Choosing N-representability conditions beyond P, Q and G: the valence electrons of KSi at 2.76 Å

KSi, with its nuclei 2.76 Å apart along z. We keep 5 electrons in 8 localized ROHF/def2-TZVP orbitals of the doublet, and freeze the other 28. Filled in the mean field: 1 = sp(Si), 2 = σ(K–Si). Half filled: 3 = px(Si). Empty: 4 = σ*(K–Si), 5 = py(K), 6 = px(K), 7 = sp(K), 8 = py(Si).

H = Σ h_pq E_pq + ½ Σ (pq|rs)(E_pq E_rs − δ_qr E_ps), where E_pq = a_p†a_q + b_p†b_q, and a and b annihilate up and down electrons. Our bounds are for this finite model, defined by these rounded integrals, with h_pq = h_qp, (pq|rs) = (qp|rs) = (rs|pq) and all others zero. Repulsion integrals under 5 were replaced by their mean field. All energies are in millihartree.
h11 = −1543, h22 = −1601, h33 = −1381, h44 = −882, h55 = −637, h66 = −667, h77 = −583, h88 = −1454, h12 = −210, h14 = −10, h17 = −137, h24 = 226, h27 = 70, h36 = 142, h47 = 11, h58 = −34
(11|11) = 409, (11|22) = 271, (11|33) = 305, (11|44) = 186, (11|55) = 126, (11|66) = 141, (11|77) = 123, (11|88) = 344, (22|22) = 409, (22|33) = 316, (22|44) = 226, (22|55) = 162, (22|66) = 172, (22|77) = 143, (22|88) = 331, (33|33) = 326, (33|44) = 200, (33|55) = 140, (33|66) = 158, (33|77) = 128, (33|88) = 311, (44|44) = 177, (44|55) = 156, (44|66) = 158, (44|77) = 134, (44|88) = 203, (55|55) = 180, (55|66) = 155, (55|77) = 153, (55|88) = 141, (66|66) = 178, (66|77) = 153, (66|88) = 150, (77|77) = 181, (77|88) = 128, (88|88) = 383
(12|12) = 11, (13|13) = 38, (14|14) = 11, (16|16) = 7, (17|17) = 12, (18|18) = 54, (23|23) = 49, (24|24) = 34, (25|25) = 6, (26|26) = 6, (27|27) = 5, (28|28) = 45, (34|34) = 10, (36|36) = 14, (38|38) = 19, (45|45) = 31, (46|46) = 29, (47|47) = 8, (48|48) = 6, (56|56) = 12, (57|57) = 15, (67|67) = 15
(11|12) = 27, (11|14) = 24, (11|17) = 53, (11|24) = −51, (11|27) = −12, (11|36) = −47, (11|47) = −13, (22|12) = 21, (22|14) = −12, (22|17) = 26, (22|24) = −74, (22|27) = −26, (22|36) = −33, (22|47) = −8, (33|12) = 29, (33|17) = 32, (33|24) = −51, (33|27) = −18, (33|36) = −40, (33|47) = −14, (44|12) = 6, (44|14) = −7, (44|17) = 10, (44|24) = −17, (44|27) = −10, (44|36) = −7, (55|14) = −13, (55|24) = 8, (55|47) = 8, (66|14) = −12, (66|47) = 7, (77|14) = −9, (77|17) = −6, (77|27) = 8, (77|47) = 15, (88|12) = 36, (88|17) = 39, (88|24) = −61, (88|27) = −18, (88|36) = −42, (88|47) = −15
(12|17) = 6, (12|24) = −11, (12|36) = −9, (13|16) = −14, (13|23) = 26, (13|26) = −6, (13|46) = 6, (15|45) = −8, (16|23) = −13, (16|46) = −9, (17|24) = −10, (17|36) = −9, (18|28) = 31, (18|45) = 9, (23|26) = −5, (23|37) = −6, (23|46) = 18, (24|27) = 5, (24|36) = 16, (25|28) = 6, (25|45) = 13, (26|34) = 6, (26|46) = 8, (28|45) = 12, (28|48) = −9, (34|46) = 9, (37|46) = −5, (38|68) = −5, (45|57) = 8, (45|78) = −5, (46|67) = 9

How cheaply can we bound the energy E of the lowest doublet to within 0.2? The variational 2-RDM (two-electron reduced density matrix) lower bound, or bootstrap, is a semidefinite program. Its unknowns are the one- and two-body moments (expectation values), and it minimizes ⟨H⟩ under conditions that the true state meets. The moments that it finds, the minimizer, need not be those of any state. They can be taken real, and averaged over spin rotations and the changes of orbitals' signs that leave H unchanged. For an open shell, averaging over rotations makes the program smaller but the bound weaker. We start with the sum rules ⟨N⟩ = 5, ⟨E_pq N⟩ = 5⟨E_pq⟩ and ⟨S²⟩ = ¾, and with ⟨O†O⟩ ≥ 0 for every O that removes two electrons (the P condition), adds two (Q) or moves one (G). At each step we try further conditions, going on to larger ones, up to a limit, if none gains much. We shortlist them by their results, and from that list keep the cheapest that meets the target, or else the cheapest that gains at least nine tenths as much as the best.

For orbital 1, say, α1 = a1†a1, β1 = b1†b1, n1 = E11, m1 = 2 − n1, q1 = n1 − 1, S1 is its spin, and z1 and s1 project on zero and single occupation. A configuration lists the number of electrons in each orbital. The upper bound comes from a trial state, here the lowest doublet eigenvector, at −4653.113. Its main configurations, with their weights rounded down, are 22100000 93.3%, 02100002 2.3%, 20100002 0.82%, 20120000 0.42%, 21100010 0.34%, 12100010 0.28%. Numbers are computed in floating point unless they are called proved. Proved bounds are rounded outwards. Unproved energies and gains can be off by 1 in their last digit, as we round them so that they add up. Working uses the printed numbers, an expectation value given without working uses the unrounded moments, and a 0 may be a small number rounded.

Step 1. P, Q and G give −4658.330, which leaves a gap of 5.217. We show a few of the moments, rounded, in units of 10⁻⁴. We mostly pick ones that differ a lot from the trial state's, or that a test below depends on.
moment | meaning | trial state | minimizer
q3 | excess electrons in px(Si) | −25 | −427
s3 | px(Si) singly occupied | 9950 | 9472
z1 | sp(Si) empty | 279 | 334
S1·S3 | spin correlation of sp(Si) and px(Si) | 15 | 218
S3·S7 | spin correlation of px(Si) and sp(K) | −43 | −178
S7·S8 | spin correlation of sp(K) and py(Si) | 0 | −116
E21 | an electron from sp(Si) to σ(K–Si) | 268 | 407
Against the trial state, the minimizer changes the terms of H that move no electrons by +12.95. Among the others, it saves most on moving an electron from sp(Si) to σ(K–Si) (−2.79), then two electrons from sp(Si) and σ(K–Si) to py(Si) (−2.43), then an electron from σ(K–Si) to σ*(K–Si) (−1.91).

Erdahl's T1 condition is ⟨O†O + OO†⟩ ≥ 0 for any sum O of products of three annihilators. The three-body terms cancel. T2 is like T1, but for products of a creator followed by two annihilators. The negative eigenvalues of the whole T1 matrix, over spin orbitals, add up to −1416 in those units, with most weight on products of the orbitals 138 (19%), 188 (5%), 238 (4%) and 224 (4%). Those of T2 add up to −7371, led by 1†13 (5%), 2†23 (3%), 1†23 (3%) and 2†13 (3%).

To find the numbered tests, we scan thousands of simple inequalities at the minimizer, and pick a few that it breaks, favouring short ones with a large estimated gain. For contrast, we sometimes add one that it meets.

(1) An orbital that is empty or doubly occupied acts as a spin ½ (Anderson's pseudospin), which adding a pair flips. W = ¼[(n1 − 1)(n2 − 1) + (E12² + E21²)] is a product of the pseudospins of sp(Si) and σ(K–Si). It is ¼ or −¾ if neither is singly occupied, and otherwise 0. So W ≤ ¼(1 − s1).
⟨¼(1 − s1) − W⟩ = ⟨¼ m2 + ½ z1 − ¼ m1m2 − ½ E21²⟩ = ¼(770) + ½(334) − ¼(583) − ½(399) = 14.25, so it holds. The trial state gives 50.

(2) Let T = S6 + S7, the spin of px(K) and sp(K), and R = S − T. They must couple to spin ½, so T·S = ½(S² + T² − R²) is 0 if T² = 0, and otherwise has these ranges: T² = ¾, −¼ to ¾; T² = 2, −½ to 1. So T² + 3 T·S ≥ 0.
⟨T²⟩ = ⟨¾ s6 + ¾ s7 + 2 S6·S7⟩ = ¾(119) + ¾(242) + 2(−4) ≈ 263
⟨T·R⟩ = ⟨S1·S6 + S2·S6 + S3·S6 + S4·S6 + S5·S6 + S6·S8 + S1·S7 + S2·S7 + S3·S7 + S4·S7 + S5·S7 + S7·S8⟩ = −51 + 7 + (−45) + (−29) + (−1) + (−59) + (−83) + (−16) + (−178) + (−21) + (−2) + (−116) = −594
With T·S = T² + T·R, ⟨T² + 3 T·S⟩ = ⟨4 T² + 3 T·R⟩ = 4(263) + 3(−594) = −730, which is impossible. The trial state gives 151. Mixing in 730/881 ≈ 83% of the trial state would repair it, so alone it can close at most that much of the gap.

(3) The spin of px(Si) can couple to sp(Si) only while that holds one electron, and S1·S3 is −¾ in a singlet and ¼ in a triplet. So S1·S3 ≤ ¼ s1.
⟨¼ s1 − S1·S3⟩ = ¼(398) − 218 = −118.5, which is impossible. The trial state gives 22.4. So alone it can close at most 118.5/140.9 ≈ 84% of the gap.

(4) The spin of sp(K) can't pair fully with sp(Si), px(Si) and py(Si) at once. They have spin j ≤ 3/2, and its product with a spin ½ is at least −(j + 1)/2. So S7·(S1 + S3 + S8) ≥ −(5/4) s7.
⟨(5/4) s7 + S1·S7 + S3·S7 + S7·S8⟩ = (5/4)(242) + (−83) + (−178) + (−116) = −74.5, which is impossible. The trial state gives 59. So alone it can close at most 74.5/133.5 ≈ 56% of the gap.

T2′ extends T2 by letting each of its two squares add its own single annihilators, on any of the same orbitals, to O. Braces limit O to some orbitals. Three sets in braces give the orbitals for each of O's three factors. Doublet or quartet limits O to that spin. We can ask that a few orbitals have a positive reduced density matrix, with only the electron numbers and spins that the other orbitals can complete. Its higher moments are new unknowns, shared with any other condition on those orbitals.
A condition's cost is its number of Lagrange multipliers: one for an equation or inequality, and r(r + 1)/2 for each spin block with r rows, which makes 6304 for P, Q and G. Its least eigenvalue is that of its matrix at the current minimizer, in the moments' units, with a row for each distinct product of operators. Its gain is the rise in the bound when we add it and solve again. A density matrix has a row for each allowed state. Higher moments are chosen to make the least eigenvalue as large as possible, even where kept conditions share them.
To search for good orbitals for a type of condition, we estimate the gains of many choices, solve with up to three of the most promising, and list the best. Other candidates may just take the orbitals of a numbered test. In all we solve with 16 conditions, and list 11.
condition | cost | least eigenvalue | gain
(3) alone | 1 | – | 0.050
(4) alone | 1 | – | 0.086
(2) alone | 1 | – | 0.376
density matrix of {1,3} | 15 | −59 | 0.050
density matrix of {1,2} | 15 | −17 | 0.125
(2) for every choice of orbitals | 28 | – | 0.501
T1 on {1,2,3,8} | 220 | −80 | 0.075
T2′ on {1,2,3} | 606 | −158 | 0.605
density matrix of {1,2,3,4} | 847 | −4.5 | 1.578
quartet T2 on {1,2,4}†{1,3,4,6,7}{2,3,4,6,7} | 1035 | −45 | 0.677
T2 on {1,2}†{1,2,3}{1,2,3,4,6} | 1074 | −163 | 1.123
We keep the density matrix of {1,2,3,4}, and the gap falls to 3.639.

Step 2.
moment | meaning | trial state | minimizer
s3 | px(Si) singly occupied | 9950 | 9703
S3·S7 | spin correlation of px(Si) and sp(K) | −43 | −136
S3·S8 | spin correlation of px(Si) and py(Si) | 5 | 145
S7·S8 | spin correlation of sp(K) and py(Si) | 0 | −79
E21 | an electron from sp(Si) to σ(K–Si) | 268 | 457

The negative eigenvalues of T2 add up to −5170, led by 8†26 (3%), 2†18 (3%), 8†38 (2%) and 1†18 (2%).

(5) Let T = S4 + S7, the spin of σ*(K–Si) and sp(K), and R = S − T. They must couple to spin ½, so T·S = ½(S² + T² − R²) is 0 if T² = 0, and otherwise has these ranges: T² = ¾, −¼ to ¾; T² = 2, −½ to 1. So T² + 3 T·S ≥ 0.
⟨T²⟩ = ⟨¾ s4 + ¾ s7 + 2 S4·S7⟩ = ¾(173) + ¾(202) + 2(−17) ≈ 247
⟨T·R⟩ = ⟨S1·S4 + S2·S4 + S3·S4 + S4·S5 + S4·S6 + S4·S8 + S1·S7 + S2·S7 + S3·S7 + S5·S7 + S6·S7 + S7·S8⟩ = −25 + (−57) + (−42) + (−4) + (−30) + (−52) + (−82) + (−3) + (−136) + (−1) + (−5) + (−79) = −516
With T·S = T² + T·R, ⟨T² + 3 T·S⟩ = ⟨4 T² + 3 T·R⟩ = 4(247) + 3(−516) = −560, which is impossible. The trial state gives 32.

(6) While sp(K) holds one electron, the other orbitals have spin 0 or 1, to make ½ in all. Then S7·S = ½(S² + S7² − (S − S7)²) is ¾ or −¼. So S7·S ≥ −¼ s7.
⟨S7·S⟩ = ⟨¾ s7 + S1·S7 + S2·S7 + S3·S7 + S4·S7 + S5·S7 + S6·S7 + S7·S8⟩ = ¾(202) + (−82) + (−3) + (−136) + (−17) + (−1) + (−5) + (−79) = −171.5
⟨¼ s7 + S7·S⟩ = ¼(202) + (−171.5) = −121, which is impossible. The trial state gives 9.3.

We solve with 23 conditions, and list 12. From a long list like this one we also drop some at random, but never the best of all.
condition | cost | least eigenvalue | gain
(5) alone | 1 | – | 0.195
(6) alone | 1 | – | 0.227
(6) for every choice of orbitals | 8 | – | 0.361
(5) for every choice of orbitals | 28 | – | 0.379
density matrix of {1,2,8} | 104 | −3.9 | 0.438
T2 on {1,2,4}†{8}{1,2,4} | 216 | −21 | 0.121
quartet T2 on {1,2,4,7} | 300 | −14 | 0.132
T2′ on {1,2,8} | 606 | −47 | 0.129
density matrix of {1,2,3,6} | 847 | −1.4 | 0.816
T2 on {1,2}†{1,2,3}{1,2,3,4,6} | 1074 | −9.0 | 0.063
T2′ on {1,2,5,8} | 2928 | −82 | 0.282
T2 on {1,2,4,6,7}†{1,2,3}{1,2,6} | 2950 | −44 | 0.443
The last addition has cut the gain of T2 on {1,2}†{1,2,3}{1,2,3,4,6} from 1.123 to 0.063. We keep the density matrix of {1,2,3,6}, and the gap falls to 2.823.

Step 3.
moment | meaning | trial state | minimizer
s3 | px(Si) singly occupied | 9950 | 9654
S3·S7 | spin correlation of px(Si) and sp(K) | −43 | −125
S3·S8 | spin correlation of px(Si) and py(Si) | 5 | 135
S7·S8 | spin correlation of sp(K) and py(Si) | 0 | −86
E21 | an electron from sp(Si) to σ(K–Si) | 268 | 451

The negative eigenvalues of T1 add up to −563, led by 138 (18%), 148 (11%), 248 (7%) and 188 (6%). Those of T2 add up to −3405, led by 2†18 (4%), 8†38 (3%), 8†27 (3%) and 7†37 (3%).

(7) Let T = S5 + S7, the spin of py(K) and sp(K), and R = S − T. They must couple to spin ½, so T·S = ½(S² + T² − R²) is 0 if T² = 0, and otherwise has these ranges: T² = ¾, −¼ to ¾; T² = 2, −½ to 1. So T² + 3 T·S ≥ 0.
⟨T²⟩ = ⟨¾ s5 + ¾ s7 + 2 S5·S7⟩ = ¾(123) + ¾(195) + 2(−1) = 236.5
⟨T·R⟩ = ⟨S1·S5 + S2·S5 + S3·S5 + S4·S5 + S5·S6 + S5·S8 + S1·S7 + S2·S7 + S3·S7 + S4·S7 + S6·S7 + S7·S8⟩ = −6 + (−6) + (−56) + (−4) + 0 + (−80) + (−78) + 0 + (−125) + (−18) + (−2) + (−86) = −461
With T·S = T² + T·R, ⟨T² + 3 T·S⟩ = ⟨4 T² + 3 T·R⟩ = 4(236.5) + 3(−461) = −437, which is impossible. The trial state gives 59.

We solve with 18 conditions, and list 12.
condition | cost | least eigenvalue | gain
(7) alone | 1 | – | 0.162
quartet T2 on {1,2,4,7}†{1,3,4,7}{2,3,4,7} | 820 | −14 | 0.123
density matrix of {1,2,5,8} | 847 | −1.4 | 0.515
T1 on {1,2,4,5,7,8} | 2695 | −30 | 0.205
quartet T2 on {1,2,3,4,6,7} | 4095 | −19 | 0.349
T1 on {1,2,3,4,6,7,8} | 6958 | −64 | 0.349
T1 on {2,3,7,8}{1,2,3,7,8}{1,3,4,5,6,7,8} | 7148 | −69 | 0.386
T2 on {1,2,4,7}†{1,2,3,8}{1,2,4,7} | 7706 | −19 | 0.243
T2′ on {1,2,3,5,8} | 10455 | −58 | 0.297
T2 on {1,2,3,4,5,8}†{1,2,3,8}{1,2,3,7,8} | 12270 | −60 | 0.339
all of T1 | 15792 | −70 | 0.600
T2′ on {1,2,3,4,5,6,7,8}†{1,2,3,4,8}{1,2,3,7,8} | 48876 | −86 | 1.607
We keep T2′ on {1,2,3,4,5,6,7,8}†{1,2,3,4,8}{1,2,3,7,8}, and the gap falls to 1.216.

Step 4. The unit is now 10⁻⁵.
moment | meaning | trial state | minimizer
s3 | px(Si) singly occupied | 99497 | 98064
S3·S5 | spin correlation of px(Si) and py(K) | −58 | −605
S3·S8 | spin correlation of px(Si) and py(Si) | 50 | 807
S5·S8 | spin correlation of py(K) and py(Si) | −455 | −762
E21 | an electron from sp(Si) to σ(K–Si) | 2683 | 3905
Against the trial state, the minimizer changes the terms of H that move no electrons by +6.13. Among the others, it saves most on moving an electron from sp(Si) to σ(K–Si) (−3.21).

The negative eigenvalues of T1 add up to −1106, led by 138 (17%), 224 (14%), 124 (10%) and 227 (8%). Those of T2 add up to −2974, led by 5†35 (10%), 8†38 (9%), 6†16 (3%) and 6†36 (3%).

(8) X = α5 + α6 + α8 takes integer values, so X(X − 1) ≥ 0.
⟨½X(X − 1)⟩ = ⟨α5α6 + α5α8 + α6α8⟩ = 1 + 5 + 0 = 6, so it holds. The trial state gives 14.6.

(9) W = 3 S5·S8 + 2 S3·S5 vanishes unless py(K) has an unpaired electron. If only orbital 8 has one too, W ≥ −9/4, and if only 3 has, W ≥ −3/2. If both have, W is 5/4 in the quartet and −5/4 ± ½√7 in the doublets. So, rounding down, W ≥ −(21/8) s5.
⟨(21/8) s5 + 3 S5·S8 + 2 S3·S5⟩ = (21/8)(1148) + 3(−762) + 2(−605) = −482.5, which is impossible. The trial state gives 144. So alone it can close at most 482.5/626.5 ≈ 77% of the gap.

We solve with 8 conditions, and list 6.
condition | cost | least eigenvalue | gain
(9) alone | 1 | – | 0.021
density matrix of {3,5,8} | 104 | −28 | 0.095
density matrix of {3,5,6,8} | 847 | −8.7 | 0.115
T1 on {1,2,3,4,5,7,8} | 6958 | −156 | 0.022
all of T1 | 15792 | −201 | 0.053
quartet T2 | 25200 | −90 | 0.096
We keep the density matrix of {3,5,6,8}, and the gap falls to 1.101.

Step 5. The unit is now 10⁻⁴.
moment | meaning | trial state | minimizer
n8 | electrons in py(Si) | 723 | 886
q3 | excess electrons in px(Si) | −25 | −98
s3 | px(Si) singly occupied | 9950 | 9819
E21 | an electron from sp(Si) to σ(K–Si) | 268 | 367
E42 | an electron from σ(K–Si) to σ*(K–Si) | 546 | 580

The negative eigenvalues of T1 add up to −67, led by 224 (19%), 124 (14%), 227 (11%) and 188 (10%). Those of T2 add up to −188, led by 6†16 (5%), 7†37 (4%), 2†22 (4%) and 6†26 (3%).

We solve with 5 conditions, and list 4.
condition | cost | least eigenvalue | gain
density matrix of {1,2,3,7} | 847 | −0.24 | 0.107
all of T1 | 15792 | −18 | 0.034
quartet T2 | 25200 | −5.8 | 0.049
T2′ on {1,2,3,4,6,8} | 30201 | −14 | 0.125
We keep T2′ on {1,2,3,4,6,8}, and the gap falls to 0.976.

In one more step we solve with 3 conditions, but the one that we would keep narrows the gap by only 5%. We stop without it.

These five additions cost 81618, and fall short of the target. Leaving out each addition in turn would lose 0.018, 0.085, 0.840, 0.121 and 0.125. For comparison, P, Q and G would leave 3.768 with all of T1 at a cost of 15792, or 0.405 with all of T2′ at a cost of 164856.

For the member of the multiplet with Sz = S, which S₊ annihilates, instead of the average over rotations, P, Q and G alone would cost 18200 and leave an energy gap of 2.433.

For the conditions that we kept, the Lagrange multipliers write H as a constant plus terms with nonnegative expectation values (a sum-of-squares certificate, too long to print). Rounding them and the trial state, checking in exact arithmetic and rounding the result outwards proves −4654.090 ≤ E ≤ −4653.113.
Evaluating the certificate in the trial state shows where the remaining gap is, rounded so as to add up: 0.104 in P, 0.059 in Q, 0.100 in G, 0.029 in the density matrix of {1,2,3,4}, 0.036 in the density matrix of {1,2,3,6}, 0.437 in T2′ on {1,2,3,4,5,6,7,8}†{1,2,3,4,8}{1,2,3,7,8}, 0.021 in the density matrix of {3,5,6,8} and 0.190 in T2′ on {1,2,3,4,6,8}.